A wire network of seven cells at flux 1/6 per square

· · 1 ·
2 3 1 1
4 4 5 6
· 7 · ·

Equal digits mark the unit squares of one cell, and thin wires follow the cells' outlines. With f = 1/6 flux quanta per square, bound the lowest eigenvalue λ of (−i d/ds − a)², where a is the vector potential along a wire and junctions are Kirchhoff. In a superconductor, λ sets the Little–Parks shift of Tc.

Bounds are rounded outwards (lower ones down, upper ones up). Percentages come from the printed bounds.

From the picture's lower left corner, the junctions are at A(1, 3), B(2, 3), C(0, 2), D(1, 2), E(2, 2), F(3, 2), G(4, 2), H(1, 1), I(2, 1), J(3, 1). A ring of length P whose flux is δ from an integer costs at least (2πδ/P)². Share out each wire's kinetic energy among rings:

cells enclosed | wires | P | flux | level | share | share×level ≥
1 | BE BG EF FG | 8 | 1/2 | π²/64 | 3/10 | 0.0462
2 | AC AD CD | 4 | 1/6 | π²/144 | 3/10 | 0.0205
3 | AB AD BE DE | 4 | 1/6 | π²/144 | 3/10 | 0.0205
5 | EF EI FJ IJ | 4 | 1/6 | π²/144 | 3/10 | 0.0205
6 | FG FJ GJ | 4 | 1/6 | π²/144 | 2/5 | 0.0274
7 | HI HI′ | 4 | 1/6 | π²/144 | 3/10 | 0.0205
1, 6 | BE BG EF FJ GJ | 10 | 2/3 | π²/225 | 1/10 | 0.0043
2, 3 | AB AC BE CD DE | 6 | 1/3 | π²/81 | 1/5 | 0.0243
2, 4 | AC AD CH DE EI HI | 8 | 1/2 | π²/64 | 1/10 | 0.0154
3, 4 | AB AD BE CD CH EI HI | 8 | 1/2 | π²/64 | 1/10 | 0.0154
4, 5 | CD CH DE EF FJ HI IJ | 8 | 1/2 | π²/64 | 1/10 | 0.0154
4, 7 | CD CH DE EI HI′ | 8 | 1/2 | π²/64 | 3/10 | 0.0462
5, 6 | EF EI FG GJ IJ | 6 | 1/3 | π²/81 | 1/5 | 0.0243
1, 2, 3, 4, 5, 6 | AB AC BG CH GJ HI IJ | 14 | 3/2 | π²/196 | 3/10 | 0.0151
1, 2, 3, 4, 5, 7 | AB AC BG CH FG FJ HI′ IJ | 16 | 3/2 | π²/256 | 1/10 | 0.0038

No wire's shares may exceed 1 in all, and each wire collects share×level from every ring through it. The phase θ is for later.

wire | cells beside it | ℓ | θ = 2πf∫x dy | share used | cost per probability
AB | 3 | 1 | 0 | 1 | 0.0205 + 0.0243 + 0.0154 + 0.0151 + 0.0038 = 0.0791
AC | 2 | 2 | 0 | 1 | 0.0205 + 0.0243 + 0.0154 + 0.0151 + 0.0038 = 0.0791
AD | 2, 3 | 1 | −π/3 | 4/5 | 0.0205 + 0.0205 + 0.0154 + 0.0154 = 0.0718
BE | 1, 3 | 1 | −2π/3 | 1 | 0.0462 + 0.0205 + 0.0043 + 0.0243 + 0.0154 = 0.1107
BG | 1 | 5 | −5π/3 | 4/5 | 0.0462 + 0.0043 + 0.0151 + 0.0038 = 0.0694
CD | 2, 4 | 1 | 0 | 1 | 0.0205 + 0.0243 + 0.0154 + 0.0154 + 0.0462 = 0.1218
CH | 4 | 2 | 0 | 1 | 0.0154 + 0.0154 + 0.0154 + 0.0462 + 0.0151 + 0.0038 = 0.1113
DE | 3, 4 | 1 | 0 | 1 | 0.0205 + 0.0243 + 0.0154 + 0.0154 + 0.0462 = 0.1218
EF | 1, 5 | 1 | 0 | 1 | 0.0462 + 0.0205 + 0.0043 + 0.0154 + 0.0243 = 0.1107
EI | 4, 5 | 1 | −2π/3 | 1 | 0.0205 + 0.0154 + 0.0154 + 0.0462 + 0.0243 = 0.1218
FG | 1, 6 | 1 | 0 | 1 | 0.0462 + 0.0274 + 0.0243 + 0.0038 = 0.1017
FJ | 5, 6 | 1 | −π | 1 | 0.0205 + 0.0274 + 0.0043 + 0.0154 + 0.0038 = 0.0714
GJ | 6 | 2 | −4π/3 | 1 | 0.0274 + 0.0043 + 0.0243 + 0.0151 = 0.0711
HI | 4, 7 | 1 | 0 | 9/10 | 0.0205 + 0.0154 + 0.0154 + 0.0154 + 0.0151 = 0.0818
HI′ | 7 | 3 | π/3 | 7/10 | 0.0205 + 0.0462 + 0.0038 = 0.0705
IJ | 5 | 1 | 0 | 1 | 0.0205 + 0.0154 + 0.0243 + 0.0151 + 0.0038 = 0.0791

The cheapest wire bounds the whole, so λ ≥ 0.0694, set by BG. From above, London's trial state has constant modulus. If its phase winds (1, 0, 0, 1, 0, 0, 0) times around the cells, its loop currents 2πj obey Kirchhoff's equations, with lengths as resistances and winding − flux as the source:

8j₁ − j₃ − j₅ − j₆ = 1 − 1/2
4j₂ − j₃ − j₄ = −1/6
−j₁ − j₂ + 4j₃ − j₄ = −1/6
−j₂ − j₃ + 6j₄ − j₅ − j₇ = 1 − 1/3
−j₁ − j₄ + 4j₅ − j₆ = −1/6
−j₁ − j₅ + 4j₆ = −1/6
−j₄ + 4j₇ = −1/6

Thus j ≈ (0.05689, −0.01742, −0.00604, 0.10303, −0.00912, −0.02972, −0.01591), and Σj×(right side) ≈ 0.11017. Times 4π², over the total length 25, this gives λ ≤ 0.1740. The windings (1, 0, 0, 0, 0, 0, 0) give the next-lowest value, 0.1808.

Solving on each wire gives an exact count. The levels below k² number Σ⌊kℓ/π⌋ plus the negative pivots of the Hermitian matrix with diagonal Σ cot kℓ and off-diagonals −Σexp(iθ)/sin kℓ.

Here every kℓ is below π, so only the pivots count.

k | pivots, A to J | count
0.3764 | 6.13, 3.53, 4.20, 3.46, 4.83, 6.06, 1.88, 2.82, 3.73, 0.00011 | 0
0.3765 | 6.13, 3.53, 4.19, 3.46, 4.83, 6.06, 1.87, 2.82, 3.73, −0.0039 | 1

The count gives 0.141676 ≤ λ ≤ 0.141753. The rings reach 49% of that upper bound, and London's exceeds it by 23%.

The three methods at this and other fields:

flux f | rings' bound, best shares | λ | London's bound | windings
1/12 | 0.0375 | 0.0695 to 0.0696 | 0.0726 | (0, 0, 0, 0, 0, 0, 0)
1/6 | 0.0723 | 0.141676 to 0.141753 | 0.174 | (1, 0, 0, 1, 0, 0, 0)
1/4 | 0.0595 | 0.135 to 0.136 | 0.168 | (1, 0, 0, 1, 0, 0, 0)
1/3 | 0.0438 | 0.176 to 0.177 | 0.308 | (1, 0, 0, 1, 0, 0, 0)
5/12 | 0.0575 | 0.193 to 0.194 | 0.401 | (1, 0, 1, 1, 0, 1, 0)
1/2 | 0.133 | 0.209 to 0.210 | 0.451 | (2, 1, 0, 1, 1, 0, 0)